The transverse-field Ising model on a hexagonal bipyramid, at Γ = 1.5

With Pauli matrices on 8 sites, H = C − Γ Σ Xᵢ and C = Σ J ZᵢZⱼ over 18 bonds:
J = 1 on 1–8, 2–7, 3–8, 4–7, 5–8, 6–7
J = −1 on 1–2, 1–6, 1–7, 2–3, 2–8, 3–4, 3–7, 4–5, 4–8, 5–6, 5–7, 6–8
Bound the lowest energy E₀.

Bounds are rounded outwards (lower ones down, upper ones up), and the values g(b) are rounded down before they are summed. Errors come from the printed bounds.

C is least, −6, in 40 configurations, such as {1,3,5,7} down, which frustrates 1–2, 1–6, 2–3, 3–4, 4–5, 5–6. So −6 − 8×1.5 = −18 ≤ E₀ ≤ −12, the energy with every X = 1. Give each site half of its bonds' energy, of size at most ½Σ|J|. Xᵢ anticommutes with that, so E₀ ≥ −6×√(1.5² + 2²) − 2×√(1.5² + 3²) ≥ −21.709. That ignores frustration. Sharing out only 0.25C, and bounding the rest by C's minimum, E₀ ≥ −0.75×6 − 6×√(1.5² + 0.5²) − 2×√(1.5² + 0.75²) ≥ −17.341.

No off-diagonal element is positive, so E₀ ≥ min Hψ/ψ over configurations, for any ψ > 0 (Barta). Take ψ = r^(C/2) with r = 0.8. If flipping site i raises C by 2bᵢ, then Hψ/ψ = Σ g(bᵢ) with g(b) = −b/2 − 1.5×0.8ᵇ, which is at least −3.394 at b = 6, −2.615 at 4, −1.96 at 2, −1.5 at 0, −1.344 at −2, −1.663 at −4, −2.723 at −6. The worst configuration at each value of C:
C | configurations | down spins of the worst | Hψ/ψ
−6 | 40 | {1,3,5,7} | 2g(6) + 6g(0) ≥ −15.788
−2 | 96 | {1,2,7} | g(4) + 2g(2) + 3g(0) + 2g(−2) ≥ −13.723
2 | 90 | {2,7} | 2g(4) + g(0) + 4g(−2) + g(−4) ≥ −13.769
6 | 16 | {1,3,5} | g(6) + 6g(−2) + g(−6) ≥ −14.181
10 | 12 | {2,4,7} | g(4) + 2g(−2) + 5g(−4) ≥ −13.618
18 | 2 | {2,4,6,7} | 6g(−4) + 2g(−6) ≥ −15.424
So Barta's bound is E₀ ≥ −15.788.

The eigenvector certifies −14.17119 ≤ E₀ ≤ −14.17118. It has mean X ≈ 0.86, and weight ≈ 0.59 on the 40 minima of C. Optimized Barta and Rayleigh bounds, with sizes counted after symmetry, and errors from that upper end relative to the 2.17118 that it gains below −12:
  log ψ ∝ C (1 parameter): −15.776 (74%) and −14.077 (4.3%)
  a weight per bond (3 parameters): −15.501 (61%) and −14.091 (3.7%)
  + ZᵢZⱼ at distance 2 (6 parameters): −14.434 (12%) and −14.1666 (0.21%)
  + any function of each bᵢ (12 parameters): −14.223 (2.4%) and −14.17075 (0.020%)
Minimizing ⟨H⟩ subject only to ⟨O†O⟩ ≥ 0 needs no enumeration. It gives −14.471 (14%; 20 moments) with O spanned by 1 and single Paulis, −14.471 (14%; 40 moments) with bond ZZ too and −14.1780 (0.31%; 207 moments, 0.2 s) with all bond strings.

The two simple lower bounds at other fields, each retuned, with wC shared out among the sites and the rest bounded by C's minimum:
Γ | w | anticommutation ≥ | r | Barta ≥ | E₀ ≤
0.25 | 0.05 | −7.90 | 0.59 | −7.53 | −7.00
1 | 0.15 | −13.56 | 0.75 | −12.36 | −10.91
3 | 0.45 | −28.68 | 0.873 | −26.66 | −25.21
10 | 1 | −82.07 | 0.9538 | −81.07 | −80.41